Counting the levels of ClC²²⁺ under −8 at R = 3

An electron in ℝ³ has H = −½Δ − 17/r_A − 6/r_B in atomic units, with A and B fixed 3 apart. How many states, not counting spin, lie below E = −8?

Intervals for energies are rounded outwards (lower ends down, upper ends up). The percentage comes from the printed numbers.

The united atom, of charge 23, has n < 23/4 there, or 1 + 4 + 9 + 16 + 25 = 55 states. The classical phase space holds 44.8. None of this is a proof.

With ξ = (r_A+r_B)/3, η = (r_B−r_A)/3 and axial angular momentum ±m, 2r_Ar_B(H + 8) splits into
X = −∂(ξ²−1)∂ + m²/(ξ²−1) + 36(ξ²−1) − 69ξ and Y = −∂(1−η²)∂ + m²/(1−η²) + 36(1−η²) − 33η.
Its positive prefactor keeps the number of negative directions, so each pair of eigenvalues with αᵢ + βⱼ < 0 is one level under −8, whose united-atom name has l = j+m and n = i+l+1. On Laguerre and Legendre series X and Y are diagonal plus squares. Dropping all squares gives αᵢ ≥ 12(2i+m+1) − m²/4 − 96.3125 and βⱼ ≥ l(l+1) − 33. Keeping the squares among the first N and L coefficients raises these floors, and setting the other coefficients to zero gives ceilings. That brackets the number of levels at each m:
N | L | m=0 | m=1 | m=2 | m=3 | m≥4 | states | time
0 | 0 | 0–41 | 0–31 | 0–22 | 0–14 | 0–14 | 0–203 | 2 ms
2 | 3 | 6–36 | 4–26 | 3–16 | 1–8 | 0–4 | 22–144 | 20 ms
3 | 5 | 11–30 | 7–17 | 3–9 | 1–4 | 0–1 | 33–92 | 30 ms
4 | 7 | 13–23 | 8–10 | 4–5 | 1–2 | 0 | 39–57 | 30 ms
5 | 9 | 14–16 | 8–9 | 4 | 1 | 0 | 40–44 | 30 ms
6 | 12 | 14 | 8 | 4 | 1 | 0 | 40 | 40 ms

Here are the eigenvalues, each certified to a unit in its last place, and the last β with which each α has a negative sum. All of them grow with m, so the first empty m ends the list.
m = 0: α = −63.1, −46.5, −24.8, 0.8, 29.5, …; β = −19.4, 6.3, 27.8, 39.9, 43.9, 52.8, 63.4, …. −63.1 pairs up to 52.8 (1sσ to 6hσ); −46.5 pairs up to 43.9 (2sσ to 6gσ); −24.8 pairs up to 6.3 (3sσ, 4pσ); 0.8 pairs up to −19.4 (4sσ).
m = 1: α = −56.4, −36.8, −13.0, 14.3, …; β = −5.6, 18.2, 37.2, 46.1, 52.9, 63.8, …. −56.4 pairs up to 52.9 (2pπ to 6hπ); −36.8 pairs up to 18.2 (3pπ, 4dπ); −13.0 pairs up to −5.6 (4pπ).
m = 2: α = −49.1, −27.0, −1.2, …; β = 8.3, 30.1, 46.3, 54.6, …. −49.1 pairs up to 46.3 (3dδ to 5gδ); −27.0 pairs up to 8.3 (4dδ).
m = 3: α = −41.4, −17.1, …; β = 22.4, 42.3, …. −41.4 pairs up to 22.4 (4fφ).
m = 4: α = −33.5, …; β = 36.9, …. No sum is negative.
That makes exactly 14 + 2×(8 + 4 + 1) = 40 states.

Compared with the united atom, 6hπ, 6hσ and 6gσ have sunk below −8 while 5sσ, 5pσ, 5pπ, 5dσ, 5dπ, 5dδ, 5fπ, 5fδ, 5fφ, 5gφ and 5gγ have risen above −8. The last level in is 5gδ, in [−8.393, −8.392], and the first out is 5fπ, in [−7.953, −7.952]. Phase space was 12% too high.

At R = 1.5, X's last terms become 9(ξ²−1) − 34.5ξ, and Y's 9(1−η²) − 16.5η.
m = 0: α = −37.6, −30.1, −19.6, −5.6, 11.0, …; β = −9.0, 4.7, 14.5, 19.3, 26.1, 35.6, 47.3, …. −37.6 pairs up to 35.6 (1sσ to 6hσ); −30.1 pairs up to 26.1 (2sσ to 6gσ); −19.6 pairs up to 19.3 (3sσ to 6fσ); −5.6 pairs up to 4.7 (4sσ, 5pσ).
m = 1: α = −36.51, −26.24, −13.55, 1.87, …; β = −1.22, 10.88, 19.06, 26.21, 35.68, 47.36, …. −36.51 pairs up to 35.68 (2pπ to 6hπ); −26.24 pairs up to 26.21 (3pπ to 6gπ); −13.55 pairs up to 10.88 (4pπ, 5dπ).
m = 2: α = −34.6, −22.2, −7.7, 9.1, …; β = 6.9, 17.7, 26.3, 35.9, …. −34.6 pairs up to 26.3 (3dδ to 5gδ); −22.2 pairs up to 17.7 (4dδ, 5fδ); −7.7 pairs up to 6.9 (5dδ).
m = 3: α = −32.2, −18.1, −2.0, …; β = 15.6, 26.0, 36.1, …. −32.2 pairs up to 26.0 (4fφ, 5gφ); −18.1 pairs up to 15.6 (5fφ).
m = 4: α = −29.5, −13.8, …; β = 25.3, 36.3, …. −29.5 pairs up to 25.3 (5gγ).
m = 5: α = −26.6, …; β = 36.3, …. No sum is negative.
That makes exactly 17 + 2×(11 + 6 + 3 + 1) = 59 states. From R = 3, the list gains 5gγ, 5gφ, 5fφ, 5fδ, 5fπ, 5dδ, 5dπ, 5dσ, 5pσ, 6gπ and 6fσ.

At R = 6, X's last terms become 144(ξ²−1) − 138ξ, and Y's 144(1−η²) − 66η.
m = 0: α = −119.3, −78.9, −33.9, 15.2, 67.9, …; β = −40.3, 9.3, 54.8, 85.9, 95.6, 122.3, …. −119.3 pairs up to 95.6 (1sσ to 5gσ); −78.9 pairs up to 54.8 (2sσ to 4dσ); −33.9 pairs up to 9.3 (3sσ, 4pσ); 15.2 pairs up to −40.3 (4sσ).
m = 1: α = −100.3, −57.5, −10.3, 40.7, …; β = −14.6, 33.1, 76.4, 105.5, …. −100.3 pairs up to 76.4 (2pπ to 4fπ); −57.5 pairs up to 33.1 (3pπ, 4dπ); −10.3 pairs up to −14.6 (4pπ).
m = 2: α = −81.1, −36.0, 13.2, …; β = 11.3, 56.9, 97.8, …. −81.1 pairs up to 56.9 (3dδ, 4fδ); −36.0 pairs up to 11.3 (4dδ).
m = 3: α = −61.7, −14.3, …; β = 37.2, 80.7, …. −61.7 pairs up to 37.2 (4fφ).
m = 4: α = −42.1, …; β = 63.2, …. No sum is negative.
That makes exactly 11 + 2×(6 + 3 + 1) = 31 states. From R = 3, the list loses 5gδ, 5gπ, 5fσ, 6hπ, 6hσ and 6gσ.